Certifying the spin gap of a C₁₂H₁₀ non-Kekulé diradical with one square and one pentagon in the extended Hubbard model

The molecule is C₁₂H₁₀, with the SMILES [CH2]C(=C)C1=C2C(=C)C=C2C([CH2])=C1. Its 12 carbons, numbered in that order, have one π orbital each, and the 13 bonds are 1–2–3, 4–5–6–7, 8–9–10–11, 2–4, 4–12, 5–9, 6–8 and 10–12. The Hamiltonian is H = −t Σ hᵢⱼ + U Σ nᵢ↑nᵢ↓ + V Σ (nᵢ − 1)(nⱼ − 1), where hᵢⱼ = Σσ (c†ᵢσ cⱼσ + h.c.) hops along a bond. Here t = 1, U = 6 and V = 1.5 on the bonds, so energies are in units of t.

For 12 π electrons in this finite lattice model, E(S) is the lowest energy with total spin S. Which spin lies lowest, and by how much?

Bounds are rounded outwards (lower ones down, upper ones up). Gaps and ratios come from the rounded numbers.

The Hückel levels are −2.5410, −1.7915, −1.5251, −0.7905, −0.5602, 0 (twice), 0.4132, 0.8628, 1.4857, 2.0501 and 2.3966, so 12 free electrons leave an open shell, with two in the two orbitals at 0. That level is spanned by |1⟩ − |3⟩ and |5⟩ − |8⟩ + |11⟩ − |12⟩, which share no atom. The odd ring on atoms 4, 5, 9, 10 and 12 puts the graph outside Lieb's theorem. The table has the first four of the seven possible spins.

S | multiplets | free electrons | E(S) ≤ (Lanczos vector)
0 | 226,512 | −14.42 | −6.1033
1 | 382,239 | −14.42 | −6.0540
2 | 196,625 | −13.44 | −5.6231
3 | 44,044 | −11.79 | −4.9700

The trial states suggest Δ = E(1) − E(0) ≈ 0.0493, but a positive lower bound on Δ needs a lower bound on E(1) above −6.1033. We minimize ⟨H⟩ over moments for which ⟨A†B⟩ is a positive semidefinite matrix, and verify the dual solution in interval arithmetic. The sector enters as ⟨A†Z⟩ = 0 for Z = Σnᵢ − 12 and the total Sᶻ − S and S⁺, which annihilate a multiplet's top state. Moments are averaged over the symmetry (1↔3). Rung 0 draws A and B from 1, cᵢσ, nᵢ, nᵢ↑nᵢ↓, cᵢ↑cᵢ↓ and the spins Sᵢ, and each later rung adds a family, all together with adjoints, spin-rotated images and i ↔ j.

rung | added | moments | seconds | E(0) ≥ | E(1) ≥ | Δ ≥ | Δ ≤
0 | – | 413 and 758 | 1 | −14.3942 | −14.3942 | −8.2909 | 8.3402
1 | nᵢ↓cᵢ↑ on the 12 atoms | 580 and 1092 | 1.6 | −9.5050 | −9.3002 | −3.1969 | 3.4510
2 | c†ᵢσ cⱼσ′ and cᵢσ cⱼσ′ on the 13 bonds | 1355 and 3178 | 26 | −7.6639 | −7.4633 | −1.3600 | 1.6099
3 | Sᶻᵢcⱼ↑ + S⁻ᵢcⱼ↓ on the 13 bonds | 1984 and 4436 | 52 | −6.9863 | −6.8964 | −0.7931 | 0.9323

No rung proves Δ > 0: the last leaves 0.8424 between the bounds on E(1), which is 17 times the expected gap. The differences of each rung's two lower bounds, 0.2048, 0.2006 and 0.0899 from rung 1 on, are only estimates. At rung 1, a rotation-invariant mixture with only ⟨S²⟩ ≥ 2 has 580 moments and gives E(1) ≥ −9.5050, a loss of 0.2048. Keeping Sᶻ = 1 but dropping the condition on S⁺ gives −9.3002, with no loss at these digits.

Some uncertified moments at rung 3, beside the symmetry-averaged trial states', are:

moment | S = 0, optimum | S = 0, trial | S = 1, optimum | S = 1, trial
⟨Sᶻ₁⟩ | 0.000 | 0.000 | 0.252 | 0.293
⟨Sᶻ₂⟩ | 0.000 | 0.000 | −0.070 | −0.091
⟨Sᶻ₄⟩ | 0.000 | 0.000 | 0.020 | −0.065
⟨Sᶻ₅⟩ | 0.000 | 0.000 | 0.077 | 0.207
⟨Sᶻ₆⟩ | 0.000 | 0.000 | −0.013 | −0.073
⟨Sᶻ₇⟩ | 0.000 | 0.000 | 0.078 | 0.120
⟨Sᶻ₈⟩ | 0.000 | 0.000 | 0.090 | 0.154
⟨Sᶻ₉⟩ | 0.000 | 0.000 | 0.014 | −0.071
⟨h₁₂⟩ | 0.934 | 0.922 | 0.927 | 0.927
⟨h₂₄⟩ | 0.671 | 0.601 | 0.672 | 0.527
⟨h₄₅⟩ | 0.900 | 0.811 | 0.914 | 0.787
⟨h₄,₁₂⟩ | 0.940 | 0.916 | 0.913 | 0.947
⟨h₅₆⟩ | 0.679 | 0.545 | 0.675 | 0.551
⟨h₅₉⟩ | 0.802 | 0.651 | 0.782 | 0.665
⟨h₆₇⟩ | 1.102 | 1.143 | 1.075 | 1.135
⟨h₆₈⟩ | 0.742 | 0.589 | 0.754 | 0.590
electrons per orbital at −0.7905 | 1.629 | 1.534 | 1.599 | 1.540
electrons per orbital at −0.5602 | 1.546 | 1.485 | 1.508 | 1.482
electrons per orbital at 0.0000 | 0.982 | 1.002 | 0.985 | 1.002
electrons per orbital at 0.4132 | 0.531 | 0.560 | 0.576 | 0.563

For other values of V the first rungs give these lower bounds on Δ.

V | E(0) ≤ | E(1) ≤ | difference | rung 1 | rung 2
0 | −5.004 | −4.959 | 0.045 | −1.240 | −1.161
0.75 | −5.500 | −5.453 | 0.047 | −2.030 | −1.234
3 | −8.062 | −8.032 | 0.030 | −7.863 | −2.575
6 | −33.795 | −32.508 | 1.287 | −7.388 | −1.994